O(2) quantum rotors on the stacked triangular lattice

Each site of the infinite stacked triangular lattice (triangular layers directly above one another) has a unit vector n with 2 components, whose squared angular momentum L² has levels l². A site has 6 in-plane bonds and 2 interlayer bonds.
H = ½ Σ L_i² − 0.2 Σ_in-plane n_i·n_j − 0.02 Σ_interlayer n_i·n_j.
Bound the ground-state energy per site, e.

Bounds are rounded outwards (lower ones down, upper ones up). Gaps come from the printed bounds.

Write the coupling as −0.62n·γn, where the matrix γ has 5/31 on in-plane bonds and 1/62 on interlayer bonds. Then −1 ≤ γ ≤ 1, and dropping L² gives e ≥ −0.62. Next give each bond the share |γ_ij| of its ends' kinetic energy. Its ground state is rotation invariant, and there it is |γ_ij| times the pendulum L² − 1.24 cos θ, with cos θ = n_i·n_j, which is tridiagonal on the zonal harmonics C_l, since cos θ C_l = ½(C_(l+1) + C_|l−1|). Its off-diagonal entries are negative, so putting any positive numbers in place of the C_l bounds it by the least ratio of a row's value to its C_l. Successive ratios C_l/C_(l−1) = 0.429, 0.139, 0.0696, 1, 1, … give at least −0.5321. The shares add up to ½ per site, so e ≥ −0.267.

Completing a square gives L_i² ≥ div F_i − F_i² for any tangent field F_i. For a matrix B = b(γ), let F_i be the part of (Bn)_i tangent to the sphere, and s = n_i·(Bn)_i. Then L_i² ≥ B_ii − s + s² − (Bn)_i², and s² − s ≥ −1/4. What is left of H is a quadratic form in unit vectors, which its extreme eigenvalue bounds, so
e ≥ ½ tr b − 1/8 − ½ max(b² + 1.24γ),
with the trace taken per site and the maximum over −1 ≤ γ ≤ 1. Closed walks, with steps u = 5/31 and v = 1/62, give tr γ² = 6u² + 2v² = 301/1922, tr γ³ = 12u³ ≈ 0.0504, tr γ⁴ = 90u⁴ + 72u²v² + 6v⁴ ≈ 0.0614, tr γ⁵ = 360u⁵ + 240u³v² ≈ 0.0396 and tr γ⁶ = 2040u⁶ + 2700u⁴v² + 540u²v⁴ + 20v⁶ ≈ 0.0364, while tr γ = 0.
b = 0.948 − 0.654γ has tr b = 0.948 and b² + 1.24γ = 0.898704 + 0.000016γ + 0.427716γ² ≤ 1.3265, so e ≥ −0.315.
b = 1.112 − 0.634γ − 0.373γ² has tr b ≈ 1.05359 and b² + 1.24γ = 1.236544 − 0.170016γ − 0.427596γ² + 0.472964γ³ + 0.139129γ⁴ ≤ 1.2511, so e ≥ −0.224.
b = 1.116 − 0.572γ − 0.287γ² − 0.175γ³ has tr b ≈ 1.06224 and b² + 1.24γ = 1.245456 − 0.036704γ − 0.3134γ² − 0.062272γ³ + 0.282569γ⁴ + 0.10045γ⁵ + 0.030625γ⁶ ≤ 1.2468, so e ≥ −0.218.
The spherical model's b = √(1.24 − 1.24γ) has tr b ≥ 1.0811 by Gauss quadrature, so e ≥ −0.205, which is the spin-wave energy less 1/8.

From above, independent rotors with |ψ|² = exp(κ cos θ) have ⟨cos θ⟩ = m(κ) = I₁(κ)/I₀(κ) and energy (1/8)κm − 0.62m². At κ = 2.2, m = 0.7280 and e ≤ −0.128. If |ψ|² is the distribution of the directions of correlated Gaussian vectors, the bound is only −0.061.

The table collects the lower bounds, by the degree of b. Gaps to −0.128 are relative to the best trial state's |e|, 0.128.
method | e ≥ | gap | seconds
single bonds | −0.267 | 109% | –
degree 1 | −0.315 | 146% | 0.005
degree 2 | −0.224 | 75% | 0.008
degree 3 | −0.218 | 70% | 0.01
degree 5 | −0.208 | 63% | 0.02
degree 8 | −0.206 | 61% | 0.08
square root | −0.205 | 60% | 0.1
So −0.205 ≤ e ≤ −0.128. Second-order perturbation theory gives −(3 × 0.04 + 0.0004)/2 ≈ −0.060, above a trial state. Spin waves give −0.62 + 1/2 × 1.081 ≈ −0.08, above a trial state.

With N components, the coupling scaled as N(N − 1), and the better lower bound's gap relative to the size of the upper bound:
N | factor | e ≥ (bonds) | e ≥ (square root) | e ≤ | state | gap
3 | 3 | −0.765 | −0.488 | −0.335 | product | 46%
5 | 10 | −2.47 | −1.37 | −0.99 | product | 38%
9 | 36 | −8.66 | −4.38 | −3.38 | Gaussian | 30%
16 | 120 | −28.47 | −13.70 | −11.87 | Gaussian | 15%
32 | 496 | −116.72 | −54.43 | −50.65 | Gaussian | 7.5%